4 + 2 unequal charges on the sphere S² with the Yukawa repulsion exp(−2r)/r

6 classical particles lie on the unit sphere in ℝ³: 4 of kind A with charge q = 1 and 2 of kind B with charge q = 10. A pair at chord distance r has the energy qq′ times exp(−2r)/r. Enclose the lowest total energy E₀.

Bounds are rounded outwards (lower ones down, upper ones up). Unless stated otherwise, gaps come from the printed bounds, and shares of the gap are rounded so that they add up.

Write exp(−2r)/r as f(t), with t = x·y = 1 − r²/2. The zonal polynomials of S² are P₁ = t, P₂ = (3t² − 1)/2, P₃ = (5t³ − 3t)/2, P₄ = (35t⁴ − 30t² + 3)/8, … By the addition theorem, Σ_ij z_i z_j P_k(t_ij) ≥ 0 for any weights z.

First take z = q. Then any h = Σ c_k P_k ≤ f with c₁, c₂, … ≥ 0 gives E₀ ≥ [576c₀ − 204h(1)]/2, as Σq = 24 and Σq² = 204. That is the Delsarte–Yudin problem for M = 48/17 ≈ 2.824 equal particles. If their low multipoles vanished, a particle's partners would have Σ t^j = M⟨t^j⟩ − 1, with the uniform average ⟨t^j⟩, that is −1, −0.0588, … The best h of degree m touches f at the nodes t of their Gauss or Radau rule, with weights w, and proves 102 Σ w f. The table uses the unrounded t and w.
m | t (w) | f(t) | lower bound
1 | −17/31 (1.82) | 0.01683 | 3.13

A single h touches f at the same t for all pairs, whatever their charges. Instead give pairs of the kinds a and b their own h_ab = c_ab + Σ G_k[a, b] P_k ≤ f. If the matrices G_k are positive semidefinite, each multipole term T_k = ½ Σ_ij q_i q_j G_k[a_i, a_j] P_k(t_ij) is nonnegative, and E is a constant plus Σ_pairs qq′(f − h_ab) + Σ T_k. A certificate of degree 2, checked in interval arithmetic, is
h_AA = 0.064207 + 0.16506 P₁ + 0.11001 P₂
h_AB = 0.046855 + 0.05818 P₁ + 0.01385 P₂
h_BB = 0.027449 + 0.02051 P₁ + 0.00175 P₂
The G_k pass an exact positivity test, with determinants 4.7×10⁻⁷, 7.0×10⁻⁷. The constant is qq′c_ab for each pair, less ½q² Σ_k G_k[a, a] for each particle:
E₀ ≥ 6 × 0.064207 + 80 × 0.046855 + 100 × 0.027449 − 2 × 0.27507 − 100 × 0.02226 = 4.102402.

Semidefinite programs give the best certificates. The middle columns are the dual optimum's nearest shell with at least 0.05 partners, as t (partners), and are uncertified.
degree | A around A | A around B | B around B | lower bound | seconds
1 | 0.187 (3) | −0.219 (4) | −0.755 (1) | 3.883 | 0.07
2 | 0.433 (2.37) | −0.198 (4) | −0.775 (1) | 4.103 | 0.09
3 | 0.471 (2.05) | −0.152 (3.83) | −0.78 (1) | 4.208 | 0.1
6 | 0.484 (1.54) | −0.111 (3.93) | −0.845 (1) | 4.2457 | 0.2
12 | 0.48 (1.55) | −0.11 (3.92) | −0.846 (1) | 4.2460 | 0.4

The best of 800 numerical descents (point group C2v) has its nearest pairs in these ranges (up to four in a row).
pairs | t (partners) | energy of all such pairs
A around A | 0.59 to 0.54 (1.5), −0.37 (1), −0.98 (0.5) | 0.5376
A around B | −0.03 (2), −0.27 (2) | 2.6243
B around B | −0.82 (1) | 1.1524
So 4.2460 ≤ E₀ ≤ 4.3143. Relative to the upper bound, the gap is 27% with a single h of degree 1, and with matrices 10% at degree 1, 4.9% at 2, 2.5% at 3, 1.6% at 6 and 1.6% at 12.

From unrounded values, the last gap comes from f − h on AB pairs (39%), T₂ (27%), T₄ (17%), f − h on AA pairs (9%) and other terms, each no larger (8% in all). In the degree-12 certificate, the top eigenvectors of G₁, G₂, …, times the charges, weight a B 3.29, 1.16, −0.76, −1.44 times as much as an A, against the charge ratio 10.